H, 0.8 bohr off the centre of a cavity of radius 4: a two-sided bound from Temple's inequality, and the terms that raise the lower bound

An electron moves at distance a from a nucleus A of charge 1, fixed on the z axis at z = −0.4. Its distance from the point B on that axis at z = 0.4 is b, and a hard wall confines it to b ≤ 4. E is the ground-state energy. In atomic units
  H = −∇²/2 + V, with V = −1/a.
The task is to bound E from both sides, without a basis set. Proved bounds are rounded outwards at each step, starting from unrounded values. The window and the final percentages come from the printed energies, and a number after “at most” is rounded up.

The configurations are |a − b| ≤ 0.8 ≤ a + b with b ≤ 4. Let c = (a² + b² − 0.64)/(2ab), the cosine of the angle between the directions to A and B. The lowest state is unique and has no nodes, so it is a function of a and b. With Δ = ∇²,
  |∇a|² = 1, |∇b|² = 1, ∇a·∇b = c, Δa = 2/a, Δb = 2/b.

Let E₁ be the next level among states of this form, or the start of their continuum if there is none. On these states (H − E)(H − E₁) ≥ 0, as no level lies between. For a trial state with mean ⟨H⟩ < E₁ and variance σ² = ⟨H²⟩ − ⟨H⟩², that gives
  ⟨H⟩ − σ²/(E₁ − ⟨H⟩) ≤ E ≤ ⟨H⟩ (Temple's inequality).
E₁ may be replaced by a proved lower bound that is still above ⟨H⟩, but not by a variational estimate, which is too high. So first bound E₁ from below.

Share the kinetic energy between K = −κ∇²/2 − 1/a and L = −η²∇²/2, with κ + η² = 1.
Take K first, without the wall. This is hydrogen-like, with levels −1/(2κn²), and among all states with this angular momentum about the axis there is one with n = 1 below those with n = 2. So its two lowest levels are at least K₀ = −1/(2κ) and K₁ = −1/(8κ).
Now take L. The kinetic energy's levels are η²j²/32, where for the two lowest of this symmetry j is the first zero of the Bessel function of order 1/2 (j² > 9.86) or 3/2 (j² > 20.19). So its two lowest levels are at least L₀ = 0.3081η² and L₁ = 0.6309η².
By Weyl's inequality, E₁ is at least K₁ + L₀ and at least K₀ + L₁. Scan η from 0 to 0.95 in steps of 0.05. Some of the results, including the best, are:
  η | K₁ + L₀ | K₀ + L₁
  0 | −0.125 | −0.500
  0.3 | −0.110 | −0.493
  0.6 | −0.085 | −0.555
  0.9 | −0.409 | −2.121
The best is η = 0.6, which proves E₁ ≥ −0.085.

So use E₁ ≥ −0.085. Now take ψ = wP exp(−S), where w = 16 − b² vanishes on the wall. For any function g,
  H(g exp(−S)) = (Wg + ∇S·∇g − Δg/2) exp(−S), with W = V + ΔS/2 − |∇S|²/2.
The variance is the mean square of Hψ/ψ − ⟨H⟩, the deviation of the local energy. Each round shows how much of it lies in a few regions, but chooses its term by scanning a fixed list of 10 terms for P and 2 for S. A constant in a denominator is tried at two values, and the better is used. Terms are ranked by the lower bound that they give. The best term, one of the next four, the one with the lowest ⟨H⟩ and a few drawn at random are shortlisted and optimized more thoroughly, and the best of them is kept. A large variational calculation, which is no part of the proof, is done first to set the regions and the constants, to measure gains and to judge when to stop.
The tables below are only computed. Those of the shortlists use unrounded values, and leave out near-ties with the best. For each state that is kept, P is optimized again after S is rounded, and ⟨H⟩ and σ² are enclosed by quadrature with rigorous error bounds.

Start with S = 0.96a and P = 1.
Then ⟨H⟩ ≈ −0.46549 and σ² ≤ 0.0138. Temple's correction is at most 0.0138/0.380 ≤ 0.0364, which proves −0.5019 ≤ E ≤ −0.4654.

Round 1. The variance in a few regions, which may overlap, is:
  region | probability | share of σ² | mean deviation there
  a < 0.47 | 9% | 7% | 0.02
  a > 2.4 | 5% | 48% | −0.25
  b > 2.6 | 4% | 54% | −0.37
With all the parameters optimized again for each shortlisted term:
  term | its coefficient | ⟨H⟩ | σ² | lower bound
  b² in S | −0.066 | −0.477160 | 3.30×10⁻⁴ | −0.47800
  b⁴ in P | 0.0050 | −0.475001 | 0.00424 | −0.48586
  a³ in P | 0.025 | −0.472131 | 0.00443 | −0.48358
  a² in S | −0.071 | −0.471999 | 0.00387 | −0.48199
Keep b² in S. Rounded, S = 1.004a − 0.066b² and P = 1.
Then ⟨H⟩ ≈ −0.4771479 and σ² ≤ 3.36×10⁻⁴. Temple's correction is at most 3.36×10⁻⁴/0.392 ≤ 8.58×10⁻⁴, which proves −0.478006 ≤ E ≤ −0.477147.

Round 2. The variance in a few regions, which may overlap, is:
  region | probability | share of σ² | mean deviation there
  a < 0.47 | 8% | 4% | −0.008
  a > 2.4 | 8% | 44% | 0.008
  b > 2.6 | 7% | 43% | 0.007
With all the parameters optimized again for each shortlisted term:
  term | its coefficient | ⟨H⟩ | σ² | lower bound
  a²b² in P | 0.00076 | −0.47726747 | 5.51×10⁻⁵ | −0.477408
  ab⁴ in P | 0.00015 | −0.47729211 | 2.30×10⁻⁵ | −0.4773506
  a² in S | −0.010 | −0.47712202 | 3.07×10⁻⁴ | −0.477904
  b⁴ in P | 0.00076 | −0.47729620 | 1.41×10⁻⁵ | −0.4773322
  a³ in P | 0.0035 | −0.47714688 | 1.80×10⁻⁴ | −0.477607
Keep b⁴ in P. Rounded, S = 0.999a − 0.055b² and P = 1 + 0.00075b⁴.
Then ⟨H⟩ ≈ −0.47729553 and σ² ≤ 1.45×10⁻⁵. Temple's correction is at most 1.45×10⁻⁵/0.392 ≤ 3.70×10⁻⁵, which proves −0.4773326 ≤ E ≤ −0.4772955.

Round 3. The variance in a few regions, which may overlap, is:
  region | probability | share of σ² | mean deviation there
  a < 0.47 | 8% | 15% | 0.0004
  a > 2.4 | 8% | 43% | 0.0046
  b > 2.6 | 7% | 43% | 0.0055
With all the parameters optimized again for each shortlisted term:
  term | its coefficient | ⟨H⟩ | σ² | lower bound
  1/(3 + a) in P | −0.040 | −0.47729605 | 1.39×10⁻⁵ | −0.4773315
  b²/(3 + a) in P | 0.034 | −0.47729896 | 7.09×10⁻⁶ | −0.4773170
  a⁴ in P | −0.000037 | −0.47729609 | 1.40×10⁻⁵ | −0.4773318
  b² in P | −0.014 | −0.47729836 | 9.57×10⁻⁶ | −0.4773228
Keep b²/(3 + a) in P. Rounded, S = 0.9977a − 0.046b² and P = 1 + 0.00112b⁴ + 0.033b²/(3 + a).
Then ⟨H⟩ ≈ −0.47729915 and σ² ≤ 7.04×10⁻⁶. Temple's correction is at most 7.04×10⁻⁶/0.392 ≤ 1.80×10⁻⁵, which proves −0.4773172 ≤ E ≤ −0.4772991.

Round 4. The variance in a few regions, which may overlap, is:
  region | probability | share of σ² | mean deviation there
  a < 0.47 | 8% | under 0.5% | −0.00001
  a > 2.4 | 8% | 72% | 0.0014
  b > 2.6 | 7% | 65% | 0.0033
With all the parameters optimized again for each shortlisted term:
  term | its coefficient | ⟨H⟩ | σ² | lower bound
  a² in P | −0.00071 | −0.47729776 | 7.43×10⁻⁶ | −0.4773167
  1/(0.5 + a) in P | no gain (meaning under about 1% of what is left to gain)
  ab⁴ in P | 0.000031 | −0.47729935 | 6.36×10⁻⁶ | −0.4773156
  a in P | −0.025 | −0.47729882 | 6.79×10⁻⁶ | −0.4773161
  a²b² in P | −0.000099 | −0.47729827 | 7.11×10⁻⁶ | −0.4773164
  b² in P | −0.0089 | −0.47729971 | 4.82×10⁻⁶ | −0.4773120
Keep b² in P. Rounded, S = 0.998a − 0.056b² and P = 1 + 0.0009b⁴ + 0.03b²/(3 + a) − 0.0087b².
Then ⟨H⟩ ≈ −0.47729967 and σ² ≤ 4.90×10⁻⁶. Temple's correction is at most 4.90×10⁻⁶/0.392 ≤ 1.25×10⁻⁵, which proves −0.4773122 ≤ E ≤ −0.4772996.
In one more round, the best term closes less than a fifth of the gap from the last table's best bound to the large calculation's E, so stop here.

The window is 1.3×10⁻⁵ wide. The large variational calculation gives E ≈ −0.4773035 and E₁ ≤ 0.131 (computed). So 69% of the window lies below E, and a better bound on E₁ could cut Temple's correction by at most 36%.